A ladder of bounds on the lowest ¹A₁, ³A₁ and ³B₂ levels of two electrons on charges 1, 1/2, 1/2 and 1/2 (60° rhombus, R = 3 bohr)

Two electrons move in the continuum around fixed point charges: X(1), X(2), X(3) and X(4) go round a rhombus of side R, whose angle at X(1) is 60°, where R = 3. In atomic units Ĥ = h₁ + h₂ + 1/r₁₂, with h = −∇²/2 − 1/r_X(1) − (1/2)/r_X(2) − (1/2)/r_X(3) − (1/2)/r_X(4). Energies omit the Coulomb energy among the centres, 3·(1/4)/3 + 2·(1/2)/3 + (1/2)/5.196 ≈ 0.680. The point group is C2v, with X(1) at (0, 0, 2.08), X(2) at (0, 1.50, −0.52), X(3) at (0, 0, −3.12) and X(4) at (0, −1.50, −0.52). In each of the sectors ¹A₁ (totally symmetric), ³A₁ and ³B₂ (transforming like y), the levels are E₀ ≤ E₁ ≤ …, with each multiplet counted once. Enclose E₀.

Bounds are rounded outwards (lower ones and ρ down, upper ones up). Percentage gaps come from the printed numbers.

The simplest bound unites the centres. With the hydrogen-like g_A = −∇²/2 − 2.5/r_A, h = (2/5)g_X(1) + (1/5)g_X(2) + (1/5)g_X(3) + (1/5)g_X(4), so dropping the repulsion and filling each g's shells gives at least −6.25 for singlets (1s²) and −3.90625 for triplets (1s 2s). The states of h below −0.149 are counted by the eigenvalues above 1 of its Birman–Schwinger kernel. Expanding that in 1540 Sturmians, with a bound on the rest, shows that eigenvalue number 30 is at most 0.974, so there are only 29: 12×a₁ + 7×b₂ + 7×b₁ + 3×a₂. Gaussian orbitals |i⟩ approximate those, and 5×a₁ + 2×b₂ + 2×b₁ + a₂ more allow for correlation. Bounds on their residuals prove h ≥ Σ eᵢ|i⟩⟨i| − 0.149(1 − P), where P projects on all 39. These are the main ones used below, with their radius about the centre of charge, their mean inverse distance from each kind of centre (which shows where they sit) and their e:

orbital | √⟨r²⟩ | ⟨1/r_X(1)⟩ | ⟨1/r_X(2)⟩ | ⟨1/r_X(3)⟩ | e
1a₁ | 2.31 | 0.88 | 0.41 | 0.23 | −0.9655
2a₁ | 2.78 | 0.47 | 0.45 | 0.44 | −0.7172
1b₂ | 3.07 | 0.32 | 0.48 | 0.27 | −0.5710
3a₁ | 3.9 | 0.31 | 0.34 | 0.52 | −0.4588
4a₁ | 5.0 | 0.30 | 0.24 | 0.19 | −0.3859
2b₂ | 4.7 | 0.28 | 0.27 | 0.23 | −0.3489
5a₁ | 6.2 | 0.23 | 0.20 | 0.20 | −0.3081
3b₂ | 6.7 | 0.18 | 0.23 | 0.17 | −0.2814

¹A₁ has 17·18/2 (a₁⊗a₁) + 9·10/2 (b₂⊗b₂) + 9·10/2 (b₁⊗b₁) + 4·5/2 (a₂⊗a₂) = 253 configurations. ³A₁ has 17·16/2 (a₁⊗a₁) + 9·8/2 (b₂⊗b₂) + 9·8/2 (b₁⊗b₁) + 4·3/2 (a₂⊗a₂) = 214 configurations. ³B₂ has 17·9 (a₁⊗b₂) + 9·4 (b₁⊗a₂) = 189 configurations. Without repulsion a configuration has its bare energy, the sum of its e. A state with an electron outside P is only known to lie above −0.9655 − 0.149 = −1.1145, a ceiling on every bound from these orbitals. Bazley's projection restores part of the repulsion: by Cauchy–Schwarz, 1/r₁₂ is at least the operator that is (Q r₁₂ Q)⁻¹ on a set Q of configurations and 0 elsewhere, so that replacement lowers every level.

Alone in Q, a configuration is lifted by 1/⟨r₁₂⟩, which is less than its true ⟨1/r₁₂⟩, while the others stay at their bare energies. The lowest few are:

sector | configuration | bare | ⟨r₁₂⟩ | bare + 1/⟨r₁₂⟩ | ⟨1/r₁₂⟩
¹A₁ | (1a₁)² | −0.9655 − 0.9655 = −1.9310 | 2.413 | −1.52 | 0.561
¹A₁ | 1a₁ 2a₁ | −0.9655 − 0.7172 = −1.6827 | 3.058 | −1.36 | 0.469
¹A₁ | (2a₁)² | −0.7172 − 0.7172 = −1.4344 | 3.466 | −1.15 | 0.393
¹A₁ | 1a₁ 3a₁ | −0.9655 − 0.4588 = −1.4243 | 4.544 | −1.20 | 0.320
³A₁ | 1a₁ 2a₁ | −0.9655 − 0.7172 = −1.6827 | 3.970 | −1.43 | 0.288
³A₁ | 1a₁ 3a₁ | −0.9655 − 0.4588 = −1.4243 | 4.711 | −1.21 | 0.257
³A₁ | 1a₁ 4a₁ | −0.9655 − 0.3859 = −1.3514 | 4.869 | −1.15 | 0.238
³A₁ | 1a₁ 5a₁ | −0.9655 − 0.3081 = −1.2736 | 6.063 | −1.11 | 0.199
³B₂ | 1a₁ 1b₂ | −0.9655 − 0.5710 = −1.5365 | 3.857 | −1.28 | 0.298
³B₂ | 1a₁ 2b₂ | −0.9655 − 0.3489 = −1.3144 | 4.740 | −1.10 | 0.252
³B₂ | 2a₁ 1b₂ | −0.7172 − 0.5710 = −1.2882 | 4.063 | −1.04 | 0.283
³B₂ | 1a₁ 3b₂ | −0.9655 − 0.2814 = −1.2469 | 6.711 | −1.10 | 0.179

With Q made of all configurations of the lowest orbitals (16 s in all), each sector's first two levels are bounded as follows:

orbitals | size of Q in ¹A₁ | E₀ ≥ | E₁ ≥ | size of Q in ³A₁ | E₀ ≥ | E₁ ≥ | size of Q in ³B₂ | E₀ ≥ | E₁ ≥
1 | 1 | −1.6827 | −1.5166 | 0 | −1.6827 | −1.4243 | 0 | −1.5365 | −1.3144
2 | 3 | −1.5286 | −1.4243 | 1 | −1.4309 | −1.4243 | 0 | −1.5365 | −1.3144
3 | 4 | −1.5264 | −1.4243 | 1 | −1.4309 | −1.4243 | 2 | −1.3144 | −1.2773
4 | 5 | −1.5252 | −1.4243 | 1 | −1.4309 | −1.4243 | 2 | −1.3144 | −1.2773
6 | 12 | −1.5198 | −1.3212 | 6 | −1.4264 | −1.2736 | 4 | −1.3144 | −1.2743
9 | 21 | −1.5193 | −1.3181 | 12 | −1.4246 | −1.2651 | 10 | −1.2733 | −1.2469
13 | 34 | −1.5185 | −1.3180 | 21 | −1.4245 | −1.1985 | 21 | −1.2715 | −1.1732
29 | 140 | −1.5167 | −1.3163 | 111 | −1.4232 | −1.1970 | 105 | −1.2700 | ceiling
34 | 198 | −1.5119 | −1.3118 | 164 | −1.4206 | −1.1932 | 144 | −1.2679 | ceiling
39 | 253 | −1.5089 | −1.3076 | 214 | −1.4190 | −1.1923 | 189 | −1.2659 | ceiling

For a normalized ψ of K symmetrized correlated Gaussians, λ = ⟨Ĥ⟩ is an upper bound and r = (Ĥ − λ)ψ is the residual. If λ < ρ ≤ E₁, then (Ĥ − E₀)(Ĥ − ρ) ≥ 0, which gives Temple's E₀ ≥ λ − ‖r‖²/(ρ − λ). Even with half its kinetic energy, h is certified to stay above −1.56. So with T the electrons' kinetic energy and any s > 0, Ĥ + c ≥ (T + s)/2 for c = 3.12 + s/2. Dividing the product by Ĥ + c discounts the residual's short wavelengths, and gives the weighted bound E₀ ≥ λ − μ(ρ + c)/(ρ − λ) for a certified μ ≥ 2⟨r|(T + s)⁻¹|r⟩. Both norms are rounded up far enough to cover the rounding of λ.

¹A₁ has ρ = −1.308, s = 1 and c = 3.62:

K | λ | ‖r‖² | μ | Temple's bound | weighted bound | seconds
4 | −1.475 | 0.269 | 0.0370 | −3.09 | −1.988 | 0.1
8 | −1.492 | 0.221 | 0.0160 | −2.70 | −1.694 | 0.3
16 | −1.4987 | 0.133 | 0.00417 | −2.197 | −1.5493 | 0.7
32 | −1.5003 | 0.0667 | 0.000919 | −1.848 | −1.5114 | 1.6
64 | −1.50069 | 0.0302 | 0.000121 | −1.658 | −1.50215 | 4.4
128 | −1.500738 | 0.0123 | 1.42×10⁻⁵ | −1.5646 | −1.500909 | 14
256 | −1.5007428 | 0.00463 | 1.69×10⁻⁶ | −1.5248 | −1.5007631 | 56

In the last row ρ − λ = 0.1927428, so the weighted bound subtracts 1.69×10⁻⁶·2.312/0.1927428 ≤ 0.0000203.

³A₁ has ρ = −1.193, s = 1 and c = 3.62:

K | λ | ‖r‖² | μ | Temple's bound | weighted bound | seconds
4 | −1.396 | 0.250 | 0.0267 | −2.63 | −1.716 | 0.1
8 | −1.4102 | 0.160 | 0.0108 | −2.147 | −1.5309 | 0.3
16 | −1.4151 | 0.101 | 0.00301 | −1.870 | −1.4480 | 0.6
32 | −1.41637 | 0.0587 | 0.000610 | −1.680 | −1.42300 | 1.6
64 | −1.416619 | 0.0232 | 8.88×10⁻⁵ | −1.521 | −1.417583 | 4.4
128 | −1.416651 | 0.00957 | 1.11×10⁻⁵ | −1.4595 | −1.416772 | 14
256 | −1.4166557 | 0.00486 | 1.36×10⁻⁶ | −1.4384 | −1.4166705 | 56

In the last row ρ − λ = 0.2236557, so the weighted bound subtracts 1.36×10⁻⁶·2.427/0.2236557 ≤ 0.0000148.

³B₂ has ρ = −1.115, s = 1 and c = 3.62:

K | λ | ‖r‖² | μ | Temple's bound | weighted bound | seconds
4 | −1.245 | 0.204 | 0.0238 | −2.82 | −1.704 | 0.1
8 | −1.2562 | 0.163 | 0.0109 | −2.42 | −1.4496 | 0.3
16 | −1.2608 | 0.104 | 0.00323 | −1.975 | −1.3163 | 0.7
32 | −1.2623 | 0.0583 | 0.000698 | −1.659 | −1.2742 | 1.7
64 | −1.26259 | 0.0252 | 0.000118 | −1.434 | −1.26460 | 4.5
128 | −1.262636 | 0.0116 | 1.94×10⁻⁵ | −1.3413 | −1.262966 | 15
256 | −1.2626434 | 0.00533 | 3.60×10⁻⁶ | −1.2988 | −1.2627045 | 55

In the last row ρ − λ = 0.1476434, so the weighted bound subtracts 3.60×10⁻⁶·2.505/0.1476434 ≤ 0.0000611.

Here are the lower bounds together. In brackets is each one's gap to the best upper bound, relative to the ionization energy (the ion's ground energy, from a separate trial function, less this level's upper bound: −0.965 + 1.500 = 0.535 for ¹A₁, −0.965 + 1.416 = 0.451 for ³A₁, −0.965 + 1.262 = 0.297 for ³B₂).

method | ¹A₁ | ³A₁ | ³B₂
united centres | −6.25 (888%) | −3.907 (552%) | −3.907 (890%)
bare | −1.9310 (80%) | −1.6827 (59%) | −1.5365 (92%)
Bazley, one configuration | −1.6827 (34%) | −1.4309 (3.2%) | −1.3144 (17%)
Bazley, 39 orbitals | −1.5089 (1.5%) | −1.4190 (0.52%) | −1.2659 (1.1%)
Temple | −1.5248 (4.5%) | −1.4384 (4.8%) | −1.2988 (12%)
weighted | −1.5007631 (0.0038%) | −1.4166705 (0.0033%) | −1.2627045 (0.021%)
E₀ ∈ | [−1.5007631, −1.5007428] | [−1.4166705, −1.4166557] | [−1.2627045, −1.2626434]

³A₁ − ¹A₁ is in [0.0840723, 0.0841074], and the first row whose bound on ³A₁ proves that order is "Bazley, one configuration". ³B₂ − ¹A₁ is in [0.2380383, 0.2381197], and the first row whose bound on ³B₂ proves that order is "Bazley, one configuration". Adding at most 0.680 for the centres puts ¹A₁ below −0.820, at least 0.195 below separated centres with one 1s electron on a charge 1 and one 1s electron on a charge 1/2 (−1/2 − 1/8 = −0.625), which is not the only way to break up. Adding at most 0.680 for the centres puts ³A₁ below −0.736, at least 0.111 below separated centres with one 1s electron on a charge 1 and one 1s electron on a charge 1/2. The lowest triplet is ³A₁, as the same methods give ³B₂ ≥ −1.2627045, ³B₁ ≥ −1.1969 and at least −1.1145 in every other sector. The last trial functions have these means, which are not bounds (Σ runs over the electrons, and equivalent centres are averaged):

state | kinetic energy | r₁₂ | 1/r₁₂ | Σ1/r_X(1) | Σ1/r_X(2) | Σ1/r_X(3)
¹A₁ | 0.639 | 3.68 | 0.332 | 1.309 | 0.861 | 0.604
³A₁ | 0.781 | 4.59 | 0.245 | 1.275 | 0.796 | 0.741
³B₂ | 0.687 | 4.58 | 0.249 | 1.124 | 0.823 | 0.503